Bounds on the lowest ²A₁ and ⁴B₂ levels of LiH₅⁵⁺ (regular hexagon, R = 1.5 bohr)

Three electrons move in the continuum around fixed nuclei: Li, H(1), H(2), H(3), H(4) and H(5) go round a regular hexagon of side R, where R = 1.5. In atomic units Ĥ = h₁ + h₂ + h₃ + 1/r₁₂ + 1/r₁₃ + 1/r₂₃, with h = −∇²/2 − 3/r_Li − 1/r_H(1) − 1/r_H(2) − 1/r_H(3) − 1/r_H(4) − 1/r_H(5). Energies omit the nuclear repulsion, 4·1/1.5 + 2·3/1.5 + 4·1/2.598 + 2·3/2.598 + 2·1/3 + 3/3 ≈ 12.182. The point group is C2v, with Li at (0, 0, 1.13), H(1) at (0, 1.30, 0.38), H(2) at (0, 1.30, −1.13) and H(3) at (0, 0, −1.88) and the others placed by symmetry. In each of the sectors ²A₁ (totally symmetric) and ⁴B₂ (transforming like y), the levels are E₀ ≤ E₁ ≤ …, with each multiplet counted once. Enclose E₀.

Bounds are rounded outwards (lower ones and ρ down, upper ones up). Percentage gaps come from the printed numbers.

The simplest bound unites the centres. With the hydrogen-like g_A = −∇²/2 − 8/r_A, h = (3/8)g_Li + (1/8)g_H(1) + (1/8)g_H(2) + (1/8)g_H(3) + (1/8)g_H(4) + (1/8)g_H(5), so dropping the repulsion and filling each g's shells gives at least −72 for doublets (1s² 2s) and −48 for quartets (1s 2s 2p). The states of h below −1.65 are counted by the eigenvalues above 1 of its Birman–Schwinger kernel. Expanding that in 1710 Sturmians, with a bound on the rest, shows that eigenvalue number 24 is at most 0.986, so there are only 23: 10×a₁ + 6×b₂ + 5×b₁ + 2×a₂. Gaussian orbitals |i⟩ approximate those, and 5×a₁ + 2×b₁ + a₂ + 2×b₂ more allow for correlation. Bounds on their residuals prove h ≥ Σ eᵢ|i⟩⟨i| − 1.65(1 − P), where P projects on all 33. These are the main ones used below, with their radius about the centre of charge, their mean inverse distance from each kind of centre (which shows where they sit) and their e:

orbital | √⟨r²⟩ | ⟨1/r_Li⟩ | ⟨1/r_H(1)⟩ | ⟨1/r_H(2)⟩ | ⟨1/r_H(3)⟩ | e
1a₁ | 1.23 | 2.98 | 0.68 | 0.39 | 0.34 | −6.964
2a₁ | 1.41 | 0.73 | 0.72 | 0.68 | 0.63 | −4.258
1b₂ | 1.56 | 0.72 | 0.92 | 0.55 | 0.41 | −4.006
3a₁ | 1.83 | 0.62 | 0.63 | 0.64 | 0.96 | −3.442
1b₁ | 1.6 | 0.82 | 0.59 | 0.42 | 0.38 | −3.341
2b₂ | 1.9 | 0.57 | 0.56 | 0.80 | 0.55 | −3.151
4a₁ | 2.0 | 0.80 | 0.60 | 0.41 | 0.35 | −3.032
5a₁ | 2.2 | 0.65 | 0.53 | 0.53 | 0.42 | −2.649
1a₂ | 2.2 | 0.50 | 0.54 | 0.44 | 0.37 | −2.439

Without repulsion a configuration has its bare energy, the sum of its e. Bazley's projection restores part of the repulsion: by Cauchy–Schwarz, 1/r₁₂ is at least the operator that is (Q r₁₂ Q)⁻¹ on a set Q of orbital pairs and 0 elsewhere. One use of it is to split Ĥ into pairs, as half the sum of hᵢ + hⱼ + 2/rᵢⱼ. Each term is then above −10.182 (³A₁) as a triplet and −11.024 (¹A₁) as a singlet. That gives (3/4)(−10.182 − 11.024) ≥ −15.905 for doublets, which have on average 3/2 pairs of each kind, and (3/2)(−10.182) ≥ −15.273 for quartets, whose three pairs are all triplets. With the three projected repulsions kept together, a state with an electron outside P is only known to lie above the other two electrons' bound plus that electron's −1.65. That is a ceiling on the bounds, at −12.381 − 1.65 = −14.031 for doublets and −10.671 − 1.65 = −12.321 for quartets. With all pairs in Q, the sectors with the lowest bounds are:

sector | lowest configuration | bare | configurations | E₀ ≥
²A₁ | (1a₁)² 2a₁ | −6.964 − 6.964 − 4.258 = −18.186 | 3286 | −15.576
²B₂ | (1a₁)² 1b₂ | −6.964 − 6.964 − 4.006 = −17.934 | 3062 | −15.212
²B₁ | (1a₁)² 1b₁ | −6.964 − 6.964 − 3.341 = −17.269 | 2918 | −14.484
²A₂ | (1a₁)² 1a₂ | −6.964 − 6.964 − 2.439 = −16.367 | 2702 | ceiling
⁴B₂ | 1a₁ 2a₁ 1b₂ | −6.964 − 4.258 − 4.006 = −15.228 | 1403 | −13.621
⁴A₁ | 1a₁ 2a₁ 3a₁ | −6.964 − 4.258 − 3.442 = −14.664 | 1403 | −13.162
⁴B₁ | 1a₁ 2a₁ 1b₁ | −6.964 − 4.258 − 3.341 = −14.563 | 1347 | −12.891
⁴A₂ | 1a₁ 1b₂ 1b₁ | −6.964 − 4.006 − 3.341 = −14.311 | 1303 | −12.556

The next bare energies in ²A₁ are (1a₁)² 3a₁ at −17.370, (1a₁)² 4a₁ at −16.960 and (1a₁)² 5a₁ at −16.577. The next bare energies in ⁴B₂ are 1a₁ 1b₂ 3a₁ at −14.412, 1a₁ 2a₁ 2b₂ at −14.373 and 1a₁ 1b₂ 4a₁ at −14.002. With Q limited to pairs of the lowest orbitals (73 s in all), the ceiling and the first two levels' bounds are:

orbitals | ²A₁ ceiling | E₀ ≥ | E₁ ≥ | ⁴B₂ ceiling | E₀ ≥ | E₁ ≥
2 | −14.203 | −15.996 | −15.762 | −12.621 | −14.715 | −14.414
3 | −14.201 | −15.994 | −15.759 | −12.358 | −13.860 | −13.837
4 | −14.185 | −15.758 | −15.568 | −12.346 | −13.848 | −13.695
6 | −14.181 | −15.753 | −15.564 | −12.345 | −13.678 | −13.414
9 | −14.154 | −15.717 | −14.961 | −12.335 | −13.664 | −12.944
13 | −14.151 | −15.709 | −14.951 | −12.332 | −13.655 | −12.920
23 | −14.139 | −15.694 | −14.926 | −12.329 | −13.640 | −12.898
28 | −14.110 | −15.662 | −14.893 | −12.326 | −13.632 | −12.888
33 | −14.031 | −15.576 | −14.795 | −12.321 | −13.621 | −12.869

For a normalized ψ of K symmetrized correlated Gaussians, λ = ⟨Ĥ⟩ is an upper bound and r = (Ĥ − λ)ψ is the residual. If λ < ρ ≤ E₁, then (Ĥ − E₀)(Ĥ − ρ) ≥ 0, which gives Temple's E₀ ≥ λ − ‖r‖²/(ρ − λ). Even with half its kinetic energy, h is certified to stay above −14. So with T the electrons' kinetic energy and any s > 0, Ĥ + c ≥ (T + s)/2 for c = 42 + s/2. Dividing the product by Ĥ + c discounts the residual's short wavelengths, and gives the weighted bound E₀ ≥ λ − μ(ρ + c)/(ρ − λ) for a certified μ ≥ 2⟨r|(T + s)⁻¹|r⟩. Both norms are rounded up far enough to cover the rounding of λ.

²A₁ has ρ = −14.795, s = 10 and c = 47:

K | λ | ‖r‖² | μ | Temple's bound | weighted bound | seconds
2 | −15.100 | 36.6 | 0.411 | −135.1 | −58.498 | 0.3
4 | −15.234 | 25.9 | 0.182 | −74.3 | −28.586 | 0.6
8 | −15.331 | 19.4 | 0.0959 | −51.6 | −21.094 | 1.5
16 | −15.370 | 14.1 | 0.0472 | −39.9 | −18.014 | 3.9
32 | −15.389 | 8.08 | 0.0167 | −29.0 | −16.295 | 13
64 | −15.396 | 4.02 | 0.00523 | −22.09 | −15.677 | 44
128 | −15.3987 | 2.89 | 0.00148 | −20.19 | −15.4777 | 180

In the last row ρ − λ = 0.6037, so the weighted bound subtracts 0.00148·32.205/0.6037 ≤ 0.0790.

⁴B₂ has ρ = −12.869, s = 10 and c = 47:

K | λ | ‖r‖² | μ | Temple's bound | weighted bound | seconds
2 | −13.244 | 25.3 | 0.380 | −80.8 | −47.831 | 0.3
4 | −13.392 | 18.1 | 0.159 | −48.1 | −23.769 | 0.6
8 | −13.492 | 14.0 | 0.104 | −36.0 | −19.190 | 1.5
16 | −13.545 | 10.1 | 0.0522 | −28.5 | −16.181 | 4.1
32 | −13.570 | 5.66 | 0.0238 | −21.65 | −14.729 | 13
64 | −13.581 | 4.25 | 0.00793 | −19.56 | −13.962 | 47
128 | −13.584 | 2.26 | 0.00247 | −16.75 | −13.702 | 160

In the last row ρ − λ = 0.715, so the weighted bound subtracts 0.00247·34.131/0.715 ≤ 0.118.

Here are the lower bounds together. In brackets is each one's gap to the best upper bound, relative to the ionization energy (the ion's ground energy, from a separate trial function, less this level's upper bound: −12.222 + 15.398 = 3.176 for ²A₁) and the mean electron repulsion (1.512 for ⁴B₂).

method | ²A₁ | ⁴B₂
united centres | −72 (1782%) | −48 (2276%)
bare | −18.186 (88%) | −15.228 (109%)
pairs | −15.905 (16%) | −15.273 (112%)
Bazley, 33 orbitals | −15.576 (5.6%) | −13.621 (2.4%)
Temple | −20.19 (151%) | −16.75 (209%)
weighted | −15.4777 (2.5%) | −13.702 (7.8%)
E₀ ∈ | [−15.4777, −15.3987] | [−13.621, −13.584]

⁴B₂ − ²A₁ is in [1.7777, 1.8937], and the first row whose bound on ⁴B₂ proves that order is "bare". Adding at least 12.182 for the centres puts ²A₁ above −3.296, at least 4.426 above separated ground-state Li⁺ + H + H⁺ + H⁺ + H⁺ + H⁺ (at most −(3 − 5/16)² − 1/2 ≤ −7.722, by a screened 1s² trial function). Adding at least 12.182 for the centres puts ⁴B₂ above −1.439, at least 4.061 above separated ground-state Li²⁺ + H + H + H⁺ + H⁺ + H⁺ (−9/2 − 1/2 − 1/2 = −5.5). The lowest doublet is ²A₁, as the same methods give ²B₂ ≥ −15.212, ²B₁ ≥ −14.484 and at least −14.031 in every other sector. The lowest quartet is ⁴B₂, as the same methods give ⁴A₁ ≥ −13.162, ⁴B₁ ≥ −12.891 and ⁴A₂ ≥ −12.556. The last trial functions have these means, which are not bounds (Σ runs over the electrons or their pairs, and equivalent centres are averaged):

state | kinetic energy | r₁₂ | Σ1/rᵢⱼ | Σ1/r_Li | Σ1/r_H(1) | Σ1/r_H(2) | Σ1/r_H(3)
²A₁ | 8.115 | 1.92 | 2.475 | 5.813 | 1.926 | 1.567 | 1.564
⁴B₂ | 6.689 | 2.28 | 1.512 | 4.144 | 2.162 | 1.753 | 1.522